A waveguide of width 3 with one bulge

x | 0 | 6 | 10 | 11 | 14 | 16 | 22
ceiling | 3 | 1 | 5 | 6 | 3 | 1 | 0
floor | 0 | −2 | −1 | 0 | −1 | −3 | −3

Two hard walls run straight between these heights, and level beyond them. Bound the eigenvalues λₙ of −∇² below the continuum.

Bounds are rounded outwards (lower ones down, upper ones up), and all levels with the potential V are rounded down. Gaps and percentages come from the printed numbers.

The continuum's edge is π²/9 = 1.096623. A cross-section of width w costs at least V = π²/w², so the lowest level of −f″ + Vf is a lower bound. Trial states f(x) times the local transverse ground state instead see W = V + (π²(a² + ab + b²)/3 + (a − b)²/4)/w², where a and b are the floor's and ceiling's slopes. So every level of −f″ + Wf is an upper bound (Born–Huang).

x | w | a, b | Ww²
0 to 6 | 3 | −1/3, −1/3 | 10π²/9 = 10.97
6 to 10 | 3 to 6 | 1/4, 1 | 23π²/16 + 9/64 = 14.33
10 to 11 | 6 | 1, 1 | 2π² = 19.74
11 to 14 | 6 to 4 | −1/3, −1 | 40π²/27 + 1/9 = 14.73
14 to 16 | 4 | −1, −1 | 2π² = 19.74
16 to 22 | 4 to 3 | 0, −1/6 | 109π²/108 + 1/144 = 9.968

At the energy edge − κ², the solution that decays on the left starts with f′/f = κ. By Sturm, a level lies lower exactly if f has a node or ends with f′/f < −κ. In unit steps, integrate with each step's least V at κ = 0.83, and with its largest W at κ = 0.6. The integration carries unrounded values.

to x | w there | least V | f′/f | largest W | f′/f
1 | 3 | 1.097 | 0.830 | 1.218 | 0.669
2 | 3 | 1.097 | 0.830 | 1.218 | 0.688
3 | 3 | 1.097 | 0.830 | 1.218 | 0.693
4 | 3 | 1.097 | 0.830 | 1.218 | 0.694
5 | 3 | 1.097 | 0.830 | 1.218 | 0.694
6 | 3 | 1.097 | 0.830 | 1.218 | 0.694
7 | 15/4 | 0.702 | 0.625 | 1.592 | 0.884
8 | 9/2 | 0.487 | 0.437 | 1.019 | 0.631
9 | 21/4 | 0.358 | 0.267 | 0.708 | 0.368
10 | 6 | 0.274 | 0.100 | 0.520 | 0.096
11 | 6 | 0.274 | −0.036 | 0.548 | −0.096
12 | 16/3 | 0.274 | −0.183 | 0.518 | −0.370
13 | 14/3 | 0.347 | −0.302 | 0.677 | −0.693
14 | 4 | 0.453 | −0.365 | 0.921 | −1.496
15 | 4 | 0.617 | −0.258 | 1.234 | node
16 | 4 | 0.617 | −0.082 | 1.234 | –
17 | 23/6 | 0.617 | 0.123 | 0.678 | –
18 | 11/3 | 0.672 | 0.329 | 0.741 | –
19 | 7/2 | 0.734 | 0.481 | 0.814 | –
20 | 10/3 | 0.806 | 0.584 | 0.897 | –
21 | 19/6 | 0.888 | 0.664 | 0.994 | –
22 | 3 | 0.984 | 0.737 | 1.108 | –

The first ends above −0.83 with no node, so no level is below 0.4077. The second has a node, so λ₁ ≤ 0.7367. These and finer steps give these levels, where with V only the first is a bound:

step | levels with V | with W
1 | 0.4124, 0.6809, 0.8518, 1.0437 | 0.7244, 0.9429
1/4 | 0.4368, 0.7114, 0.8853, 1.0704 | 0.6712, 0.9152, 1.0753
1/32 | 0.4450, 0.7205, 0.8964, 1.0777 | 0.6581, 0.9074, 1.0561

Cutting off a lead 1.5 widths down with a Robin wall of coefficient κ leaves a tail that costs at least its threshold minus κ². So λₙ is at least the smaller of that and the cut region's n-th level, which finite elements bound by Lehmann–Goerisch. The same functions, with tails that decay at the rate κ, give upper bounds. Binding is the edge minus the upper bound.

n | κ | lower | upper | binding/edge | gap/binding
1 | 0.7205 | 0.577282 | 0.577284 | 47.4% | 0.00039%
2 | 0.461 | 0.883966 | 0.883969 | 19.4% | 0.0014%
3 | 0.3608 | 0.966411 | 0.966413 | 11.9% | 0.0015%

Neumann cuts at x = 0 and 22 leave level 4 at or above 1.151, so exactly three levels lie below the edge. Of the binding energies of the first three, in steps of 1/32, V gives 125%, 177% and 154%, and W gives 84%, 89% and 31%. The stepped V also has one spurious level.